The least central charge that holds a charge −1/16 of mass 24 beside an electron, in an S state

In continuous space, with ħ = 1, take particle 1 of mass 1 and charge −1, particle 2 of mass 24 and charge −1/16, and a fixed centre of charge Z:
H = p₁²/2 + p₂²/48 − Z/r₁ − 0.0625Z/r₂ + 0.0625/r₁₂,
with r₁ and r₂ measured from the centre. The sector with L = 0 and even parity has a level below the 1s energy of particle 1 and the centre exactly when Z exceeds a critical value Z*. Enclose Z*.

Bounds are rounded outwards (lower ones down, upper ones up). Gaps come from the printed numbers, as does the percentage, which is rounded down.

Scaling. In the Bohr units of particle 1 and the centre, with λ = 1/Z, binding means that M(λ) = p₁²/2 + (1/24)p₂²/2 − 1/r₁ − 0.0625/r₂ + 0.0625λ/r₁₂ + ½ has a negative level. M rises with λ, so one trial function bounds λ* = 1/Z* from below. An upper bound needs a proof that M ≥ 0.

Counting levels. With Π the projector on particle 1's 1s state, Cauchy–Schwarz gives 1/r₁₂ ≥ Π/d(r₂), where d(r) = r + 1/r − (1/r + ½)exp(−2r) is the mean of r₁₂ in that state. Outside Π, M is then at least ½ − ⅛ − 0.046875 = 0.328125. So M has no more negative levels than p²/48 + v in the s wave, with v = (1/16)(λ/d − 1/r). At λ = 1, v is −0.085, −0.028, −0.0061, −9.2e-4, −1.2e-4 and −1.5e-5 at r = 0.5, 1, 2, 4, 8 and 16. By Sturm's theorem, the nodes of the zero-energy solution in a step potential below v bound the number of levels:
λ | nodes at r | levels, at most
1 | 1.9 | 1
1.02 | 1.9 | 1
1.41 | none | 0
The projection alone thus gives λ* ≤ 1.41.

Temple's bound for a coupling. M = M(1) has at most one negative direction, so any ψ with ⟨M⟩ < 0 gives M ≥ −|Mψ⟩⟨Mψ|/|⟨M⟩|. Cauchy–Schwarz bounds |Mψ⟩⟨Mψ| by K × 0.0625/r₁₂, with K = ⟨Mψ|16r₁₂|Mψ⟩. Hence λ* ≤ 1 + K/|⟨M⟩|, while any ψ gives λ* ≥ 1 − ⟨M⟩/⟨0.0625/r₁₂⟩. The two sides are optimized separately and evaluated in interval arithmetic, among
ψ = P(Ω) exp(−r₁ − r₂) + P(Ω − 1) exp(−1.2r₁ − 2.6r₂),
where each P(n) is any polynomial of degree n in r₁, r₂, r₁₂ (absent for n < 0).
Ω | terms | λ* ≥ | λ* ≤ | gap/(λ* − 1) | seconds
0 | 1 | 1.06 | 8.57 | 65 | 0.01
1 | 5 | 1.09 | 3.91 | 25 | 0.01
2 | 14 | 1.11 | 1.23 | 1.0 | 0.02
3 | 30 | 1.114 | 1.130 | 0.14 | 0.07
4 | 55 | 1.1147 | 1.1173 | 0.023 | 0.2
5 | 91 | 1.11499 | 1.11594 | 0.0083 | 0.6
6 | 140 | 1.11508 | 1.11548 | 0.0035 | 2
7 | 204 | 1.11513 | 1.11531 | 0.0016 | 4
8 | 285 | 1.115153 | 1.115240 | 7.6e-4 | 8
9 | 385 | 1.115163 | 1.115208 | 3.9e-4 | 20
At Ω = 3, for example, the upper bound's function has ⟨M⟩ ≈ −0.00388 and K ≈ 5.04e-4. Gaps are divided by λ* − 1 ≈ 0.115. The best bounds give 0.896693 ≤ Z* ≤ 0.896730.

What mattered at Ω = 7:
restriction | terms | λ* ≥ | λ* ≤ | gap/(λ* − 1)
no r₁₂ in P | 64 | 1.10 | 2.45 | 12
only even powers of r₁₂ | 120 | 1.11 | 1.35 | 2.1
P linear in r₁₂ | 113 | 1.114 | 1.164 | 0.43
without exp(−1.2r₁ − 2.6r₂) | 120 | 1.11503 | 1.11600 | 0.0084

What follows. Binding survives a net Coulomb repulsion at long range, down to a central charge at least 10.32% below 1. In the last four rungs the best trial function at its threshold has ⟨r₁₂⟩ = 3.14, 3.19, 3.22 and 3.24 (uncertified), and in the last ⟨1/r₁₂⟩ = 0.498. For Z between Z* and 1, and at 1 itself, the sector has exactly one bound level.